Two-sided bounds on the π ionization energies of p-cresol

p-Cresol, C₇H₈O, has the SMILES Cc1ccc(O)cc1, whose order numbers its heavy atoms. Its heavy atoms are held planar, with these (x, y, z) in Å and their images under x → −x: C1 (0, −0.09, 2.49), C2 (0, −0.07, 0.98), C3 (0, 1.14, 0.28), C4 (0, 1.18, −1.12), C5 (0, −0.02, −1.84), O6 (0, −0.06, −3.21), C7 (0, −1.24, −1.16), C8 (0, −1.25, 0.23), H on C1 (−0.88, 0.42, 2.91), H on C1 (0, −1.12, 2.88), H on O6 (0, 0.85, −3.55). The other hydrogens lie on the outer bisectors, with C–H = 1.09 Å. π means odd in x. Ĥ is the Coulomb Hamiltonian of 8 of its 10 valence π electrons (50 electrons in all are frozen) in 8 orbitals: π₂² π₃² π₄² π₅² of Hartree–Fock (RHF) in 6-31G, and the 4 virtual π combinations closest to the STO-3G space. Its rounded integrals define a finite-basis problem, not the continuum one. Energies are in eV, with totals counted from E(RHF) = −344.463 Eh. The Fock levels are π₂ −15.43 (40% on C1), π₃ −12.72 (20% on O6), π₄ −9.29, π₅ −8.30 (28% on C2), π₆ 6.22 (27% on C3), π₇ 6.37 (33% on C5), π₈ 12.24 and π₉ 18.43. Percentages are uncertified weights of orbitals on atoms and, below, of vectors in excitations i → a of the RHF determinant (only the largest are listed).

ψ is the lowest of 1764 ¹A′ states (in Cs). Bound the vertical ionization energies I₁ ≤ I₂ ≤ …, counted within each symmetry, to ²A″ states of C₇H₈O⁺ in the same orbitals, with trial spaces of up to n + 1 holes and n particles (1h, 2h1p, …) and sharp floors under higher levels. Bounds are rounded outwards. Widths are taken from the printed bounds; other table entries, intermediate steps and diagnostics use unrounded values.

As exceptions, the intervals for I + ε and comparisons between bounds come from the printed numbers. In the tables, the Ritz value θ₁ is an upper bound, and so is rounded up.

A converged Temple bound fixes ψ's energy at −1.8424. Counted from there, Ritz values θ_j are upper bounds on I_j. Let W be the Gram matrix of their residuals, with W₁₁ = σ₁². Let β_m be level m + 1, rounded down after an untimed diagonalization and proved by a Cholesky factorization, so that I_(m+1) ≥ β_m. If θ_m < β_m, the eigenvalues of the m×m matrix θ_j δ_jk − W_jk/√((β_m − θ_j)(β_m − θ_k)) are lower bounds on I₁ to I_m (Lehmann; Temple for m = 1).

²A″ has 2352 states, beginning with 92% π₅ hole, 91% π₄ hole, 77% π₃ hole and 56% π₅² → π₇, and β₁ = 9.35, β₂ = 11.79 and β₃ = 14.64. The bare π₅ hole has θ = 8.299 + 1.842, and 23% of its variance is from 2h1p terms; its largest part is 13% π₂² π₅ → π₉². At 3h2p, θ₁ = 8.495, θ₂ = 9.421, W₁₁ = 3.046, W₂₂ = 3.099 and |W₁₂| = 0.02947. Temple gives I₁ ≥ 8.495 − 3.046/(9.35 − 8.495) ≈ 4.93. For m = 2 the diagonal is 8.495 − 3.046/3.295 = 7.57 and 9.421 − 3.099/2.369 = 8.11, and the coupling 0.02947/√(3.295×2.369) = 0.0105, so I₁ ≥ 7.57 and I₂ ≥ 8.11.
space | size | ms | θ₁ | σ₁ | I₁ ≥ (m = 1) | I₁ ≥ (m = 2) | I₁ ≥ (m = 3) | I₂ without β₁ | I₃ without β₂
1h | 4 | 12 | 10.15 | 6.24 | – | −47.56 | −583 | [0.10, 11.14] | [1.50, 14.57]
2h1p | 68 | 13 | 9.54 | 5.40 | – | −10.49 | −8.07 | [3.61, 10.42] | [3.86, 13.13]
3h2p | 412 | 28 | 8.50 | 1.75 | 4.93 | 7.57 | 7.99 | [8.82, 9.43] | [10.03, 11.92]
4h3p | 1176 | 250 | 8.46 | 1.12 | 7.05 | 8.07 | 8.24 | [9.15, 9.38] | [11.19, 11.84]
5h4p | 1940 | 990 | 8.4292 | 0.187 | 8.3910 | 8.4187 | 8.4235 | [9.3452, 9.3518] | [11.777, 11.795]
6h5p | 2284 | 1800 | 8.4289 | 0.0890 | 8.4202 | 8.4264 | 8.4275 | [9.3501, 9.3515] | [11.7889, 11.7945]
At 3h2p, m = 3 is 7.0 times as tight as Temple.

The best bounds, including those from β, compare with Koopmans' theorem (ε is the Fock level, as rounded) as follows, for the distinct tabulated levels enclosed to within 2 eV:
state | largest part | I | width/I | Koopmans' −ε | I + ε
1 ²A″ | 92% π₅ hole | [8.4275, 8.4289] | 0.017% | 8.30 | [0.1275, 0.1289]
2 ²A″ | 91% π₄ hole | [9.3501, 9.3515] | 0.015% | 9.29 | [0.0601, 0.0615]
3 ²A″ | 77% π₃ hole | [11.79, 11.7945] | 0.038% | 12.72 | [−0.9300, −0.9255]